Traces of powers of H for an Ising model with Dzyaloshinskii–Moriya terms on an open chain of three sites

Each site has a spin ½ with Pauli matrices X, Y, Z, and a string is a product of these. From symmetries and four moments of the spectrum, bound the lowest eigenvalue E₀ of
  (a) H = 2Z₁Z₂ + 2Z₂Z₃ + X₁Z₂ − Z₁X₂ + X₂Z₃ − Z₂X₃
  (b) H = −Z₁Z₂ − Z₂Z₃ + X₁Z₂ − Z₁X₂ + X₂Z₃ − Z₂X₃
  (c) H = −3Z₁Z₂ − 3Z₂Z₃ + 2X₁Z₂ − 2Z₁X₂ + 2X₂Z₃ − 2Z₂X₃

Bounds are rounded outwards (lower ones down, upper ones up). Percentages come from the rounded numbers as printed.

(a) Let τ be the trace divided by 8, which picks out the constant term. Then τ(H) = 0 and τ(H²) = 4 + 4 + 1 + 1 + 1 + 1 = 12. The commuting pairs give
  2(2Z₁Z₂)(2Z₂Z₃) = 8Z₁Z₃
  2(2Z₁Z₂)(−Z₂X₃) = −4Z₁X₃
  2(2Z₂Z₃)(X₁Z₂) = 4X₁Z₃
  2(X₁Z₂)(−Z₁X₂) = −2Y₁Y₂
  2(X₁Z₂)(−Z₂X₃) = −2X₁X₃
  2(−Z₁X₂)(X₂Z₃) = −2Z₁Z₃
  2(X₂Z₃)(−Z₂X₃) = −2Y₂Y₃
so H² = 12 + 6Z₁Z₃ − 4Z₁X₃ + 4X₁Z₃ − 2Y₁Y₂ − 2X₁X₃ − 2Y₂Y₃. Pairing equal strings, τ(H³) = 0 and τ(H⁴) = 12² + 6² + 4² + 4² + 2² + 2² + 2² = 224.

By Samuelson's inequality, a value taken by a fraction w of a list is within √(variance·(1/w − 1)) of its mean. With w = 1/8, E₀ ≥ −√(12·7) = −2√21 ≥ −9.1652. But every term has an even number of spins and the number of sites is odd, so by Kramers' theorem every level is at least double. Then w = 1/4 and E₀ ≥ −6.

The string Y₂ anticommutes with every term, so −E₀ is a level of equal multiplicity, and E₀² fills at least 1/2 of the spectrum of H². For H², the variance is τ(H⁴) − τ(H²)². Here the mean is 12 and the variance is 224 − 144 = 80. So E₀² ≤ 12 + √(80·1) = 12 + 4√5, and E₀ ≥ −4.5765.

The best mixed state proportional to (H − b)² has as its energy the lower root of τ(H²)x² − τ(H³)x − τ(H²)². From 12x² − 144 = 0, E₀ ≤ −2√3 ≤ −3.4641. To do better, take the state (unnormalized, with Z = 1 on ↑):
  2|↑↑↓⟩ − 6|↑↓↑⟩ + 2|↑↓↓⟩ − |↓↑↑⟩ − 5|↓↑↓⟩ − |↓↓↑⟩ on sites 1, 2 and 3, with ⟨X₁Z₂⟩ = −32/71, ⟨Z₁X₂⟩ = 6/71, ⟨Z₁Z₂⟩ = ⟨Z₂Z₃⟩ = −61/71, ⟨X₂Z₃⟩ = −6/71, ⟨Z₂X₃⟩ = 34/71
This gives ⟨H⟩ = 2·(−61/71) + 2·(−61/71) − 32/71 − 6/71 − 6/71 − 34/71 = −322/71 ≤ −4.5352.

Hence −4.5765 ≤ E₀ ≤ −4.5352, a gap of 0.91% of the trial energy's depth below the spectrum's mean (at 0). Numerically (uncertified) E₀ ≈ −4.57649, so the upper bound has over 99% of the slack.

(b) Here τ(H²) = 1 + 1 + 1 + 1 + 1 + 1 = 6. The commuting pairs give
  2(−Z₁Z₂)(−Z₂Z₃) = 2Z₁Z₃
  2(−Z₁Z₂)(−Z₂X₃) = 2Z₁X₃
  2(−Z₂Z₃)(X₁Z₂) = −2X₁Z₃
  2(X₁Z₂)(−Z₁X₂) = −2Y₁Y₂
  2(X₁Z₂)(−Z₂X₃) = −2X₁X₃
  2(−Z₁X₂)(X₂Z₃) = −2Z₁Z₃
  2(X₂Z₃)(−Z₂X₃) = −2Y₂Y₃
so H² = 6 + 2Z₁X₃ − 2X₁Z₃ − 2Y₁Y₂ − 2X₁X₃ − 2Y₂Y₃. Pairing equal strings, τ(H³) = 0 and τ(H⁴) = 6² + 2² + 2² + 2² + 2² + 2² = 56.

With w = 1/8, E₀ ≥ −√(6·7) = −√42 ≥ −6.4808. Again every level is at least double. Then w = 1/4 and E₀ ≥ −3√2 ≥ −4.2427.

The string Y₂ anticommutes with every term, so E₀² fills at least 1/2 of the spectrum of H². Here the mean is 6 and the variance is 56 − 36 = 20. So E₀² ≤ 6 + √(20·1) = 6 + 2√5, and E₀ ≥ −3.2361.

From 6x² − 36 = 0, E₀ ≤ −√6 ≤ −2.4494. To do better, take the state:
  5|↑↑↑⟩ + 3|↑↑↓⟩ + 2|↑↓↓⟩ − 3|↓↑↑⟩ − |↓↑↓⟩ + 2|↓↓↑⟩ on sites 1, 2 and 3, with ⟨X₁Z₂⟩ = −9/13, ⟨Z₁X₂⟩ = ⟨Z₁Z₂⟩ = ⟨Z₂Z₃⟩ = 6/13, ⟨X₂Z₃⟩ = −6/13, ⟨Z₂X₃⟩ = 9/13
This gives ⟨H⟩ = −6/13 − 6/13 − 9/13 − 6/13 − 6/13 − 9/13 = −42/13 ≤ −3.2307.

Hence −3.2361 ≤ E₀ ≤ −3.2307, a gap of 0.17% of the trial energy's depth below the spectrum's mean (at 0). Numerically E₀ ≈ −3.23607, so the upper bound has over 99% of the slack.

(c) Here τ(H²) = 9 + 9 + 4 + 4 + 4 + 4 = 34. The commuting pairs give
  2(−3Z₁Z₂)(−3Z₂Z₃) = 18Z₁Z₃
  2(−3Z₁Z₂)(−2Z₂X₃) = 12Z₁X₃
  2(−3Z₂Z₃)(2X₁Z₂) = −12X₁Z₃
  2(2X₁Z₂)(−2Z₁X₂) = −8Y₁Y₂
  2(2X₁Z₂)(−2Z₂X₃) = −8X₁X₃
  2(−2Z₁X₂)(2X₂Z₃) = −8Z₁Z₃
  2(2X₂Z₃)(−2Z₂X₃) = −8Y₂Y₃
so H² = 34 + 10Z₁Z₃ + 12Z₁X₃ − 12X₁Z₃ − 8Y₁Y₂ − 8X₁X₃ − 8Y₂Y₃. Pairing equal strings, τ(H³) = 0 and τ(H⁴) = 34² + 10² + 12² + 12² + 8² + 8² + 8² = 1736.

With w = 1/8, E₀ ≥ −√(34·7) = −√238 ≥ −15.4273. Again every level is at least double. Then w = 1/4 and E₀ ≥ −√102 ≥ −10.0996.

The string Y₂ anticommutes with every term, so E₀² fills at least 1/2 of the spectrum of H². Here the mean is 34 and the variance is 1736 − 1156 = 580. So E₀² ≤ 34 + √(580·1) = 34 + 2√145, and E₀ ≥ −7.6213.

From 34x² − 1156 = 0, E₀ ≤ −√34 ≤ −5.8309. To do better, take the state:
  7|↑↑↑⟩ + 3|↑↑↓⟩ + |↑↓↓⟩ − 3|↓↑↑⟩ − |↓↑↓⟩ + 2|↓↓↑⟩ − |↓↓↓⟩ on sites 1, 2 and 3, with ⟨X₁Z₂⟩ = −23/37, ⟨Z₁X₂⟩ = 8/37, ⟨Z₁Z₂⟩ = ⟨Z₂X₃⟩ = 26/37, ⟨X₂Z₃⟩ = −10/37, ⟨Z₂Z₃⟩ = 23/37
This gives ⟨H⟩ = −3·(26/37) − 3·(23/37) + 2·(−23/37) − 2·(8/37) + 2·(−10/37) − 2·(26/37) = −281/37 ≤ −7.5945.

Hence −7.6213 ≤ E₀ ≤ −7.5945, a gap of 0.35% of the trial energy's depth below the spectrum's mean (at 0). Numerically E₀ ≈ −7.6212, so the upper bound has over 99% of the slack.